Bounds on the magnetization of the Hubbard model on the two-leg ladder at n = 5/6

Spin-½ electrons move on an infinite one-dimensional lattice with sites A and B in each cell. Each cell's bonds, with the far end's cell offset in brackets, are of two types:
  α (legs): A–A(1), B–B(1), with t = 1
  β (rungs): A–B, with t = 0.5
Each site has three bonds.

  H = −Σ_bonds t T_ij + Σ_sites U d_i,

with T_ij = Σ_σ (c†_iσ c_jσ + h.c.), n_i = n_i↑ + n_i↓ and d_i = n_i↑ n_i↓. Here U = 2. There are n = 5/6 electrons per site, or 5/3 per cell. Let m be twice the total Sᶻ per site, and e(m) the lowest energy per site at that m. How large can m be in a ground state, with and without a field term −b m?

Bounds are rounded outwards (lower ones down, upper ones up), the lines' intercepts down and trial values Φ up. Percentages come from the printed numbers, and the percentage of saturation is rounded up.

Lower bounds come from Anderson's argument. In a symmetry-averaged state equivalent terms have equal means, so one cell of H − μ Σ n_i − 2bSᶻ has the same mean as any cluster operator h with the same total coefficient for each type of term. That mean is at least the lowest level of h over all particle numbers. All sites are equivalent. The coefficients are optimized on the sites A0 A1 B1 A2, and then on A0 B0 A1 B1 A2 B2 A3 B3, there with T_ij and S_i·S_j allowed on further pairs (S_i the spin at i), in 10 s a point. Sites are named by position, so B1 is site B of cell 1. Upper bounds are from matrix-product states of bond dimension up to 56. The gap between the two is given relative to the energy 0.961 that the lowest trial state gains over uncorrelated sites, filled at random so as to minimize just the on-site terms. These have energy 0.

At m = 1/6, with sites numbered from 1 as listed, the coefficients on four sites, at μ = 0.38 and b = 0.23, round to
  h = −2(T_12 + T_24)/2 − 0.5 T_23 + 1.25(d_1 + d_4)/2 + 2.74 d_2 + 0.01 d_3 − 0.31(n_1 + n_4)/2 − 0.45 n_2 − 0.1(Sᶻ_1 + Sᶻ_4)/2 − 0.82 Sᶻ_2.
With 0, 1, 2, … electrons the lowest levels are about 0.00, −2.05, −3.063, −3.076, −3.071, −3.02, −2.66, −0.97, 2.48. The proved minimum gives e ≥ [−3.0760 + 0.38 × 5/3 + 0.23 × 1/3]/2 = −1.183. A separate certificate, not shown, has less rounded coefficients, and its own minimum over all particle numbers gives −1.180.

At m = 13/18, the coefficients on four sites, at μ = 0.67 and b = 1.83, round to
  h = −2(T_12 + T_24)/2 − 0.5 T_23 + 1.43(d_1 + d_4)/2 + 2.09 d_2 + 0.48 d_3 − 0.45(n_1 + n_4)/2 − 0.74 n_2 − 0.15 n_3 − 3.01(Sᶻ_1 + Sᶻ_4)/2 − 3.66 Sᶻ_2 − 0.65 Sᶻ_3.
The levels are about 0.00, −3.46, −4.44, −5.001, −5.000, −4.69, −3.91, −2.66, 1.32. The proved minimum gives e ≥ [−5.0006 + 0.67 × 5/3 + 1.83 × 13/9]/2 ≥ −0.621. A separate certificate with less rounded coefficients gives −0.620.

The table's other lower bounds, including all those on 8 sites, come from separate certificates that are not shown. Unless stated otherwise, what follows uses the better lower bound in each row. Full polarization is m = 5/6. Each certificate holds at every m, as a line of slope b below e(m).
m | lower bound, 4 sites | lower bound, 8 sites | upper bound | gap | the better bound's line
0 | −1.198 | −1.089 | −0.961 | 13% | −1.089
1/6 | −1.180 | −1.054 | −0.931 | 13% | −1.135 + 0.486m
1/3 | −1.113 | −0.950 | −0.853 | 10% | −1.191 + 0.721m
1/2 | −0.933 | −0.811 | −0.738 | 7.6% | −1.288 + 0.954m
2/3 | −0.722 | −0.611 | −0.560 | 5.3% | −1.525 + 1.371m
13/18 | −0.620 | −0.534 | −0.501 | 3.4% | −1.538 + 1.39m
5/6 | −0.417 | −0.379 | −0.358 | 2.2% | –
At full polarization any large enough b will do, so no line is listed.

Without a field, no line may lie above a trial energy at the ground state's m. Here the state with m = 0 reaches −0.961, so m ≤ (−0.961 + 1.191)/0.721 ≤ 0.32. That is 39% of saturation at most. By convexity and spin reversal e(0) is the minimum, so full polarization costs at least −0.379 + 0.961 = 0.582 and at most −0.358 + 1.089 = 0.731 per site. To beat the state with m = 13/18, saturation needs b ≥ (−0.379 + 0.501)/(1/9) ≥ 1.098.

In a field, m minimizes e − bm. A line a + sm and a trial value Φ of e − bm then require a + (s − b)m ≤ Φ.
  At b = 0.3 the state with m = 1/6 reaches −0.981, so m ≤ (−0.981 + 1.288)/(0.954 − 0.3) ≤ 0.47.
  At b = 0.6 the state with m = 1/3 reaches −1.053, so m ≤ (−1.053 + 1.525)/(1.371 − 0.6) ≤ 0.62.
  At b = 0.8 the state with m = 1/2 reaches −1.138, so m ≥ (−1.138 + 1.089)/(0 − 0.8) ≥ 0.06 and m ≤ (−1.138 + 1.525)/(1.371 − 0.8) ≤ 0.68.
  At b = 1.1 the state with m = 13/18 reaches −1.295, so m ≥ (−1.295 + 1.191)/(0.721 − 1.1) ≥ 0.27.

Convexity also brackets the field that holds a given m between chords (lower limits under 0.01 are left out):
  m = 1/6: b ≤ (−0.738 + 1.054)/(1/3) ≤ 0.95
  m = 1/3: b ≥ (−0.950 + 0.961)/(1/3) ≥ 0.03 and b ≤ (−0.501 + 0.950)/(7/18) ≤ 1.16
  m = 1/2: b ≥ (−0.811 + 0.931)/(1/3) ≥ 0.36 and b ≤ (−0.358 + 0.811)/(1/3) ≤ 1.36
  m = 2/3: b ≥ (−0.611 + 0.738)/(1/6) ≥ 0.76 and b ≤ (−0.358 + 0.611)/(1/6) ≤ 1.52
  m = 13/18: b ≥ (−0.534 + 0.738)/(2/9) ≥ 0.91 and b ≤ (−0.358 + 0.534)/(1/9) ≤ 1.59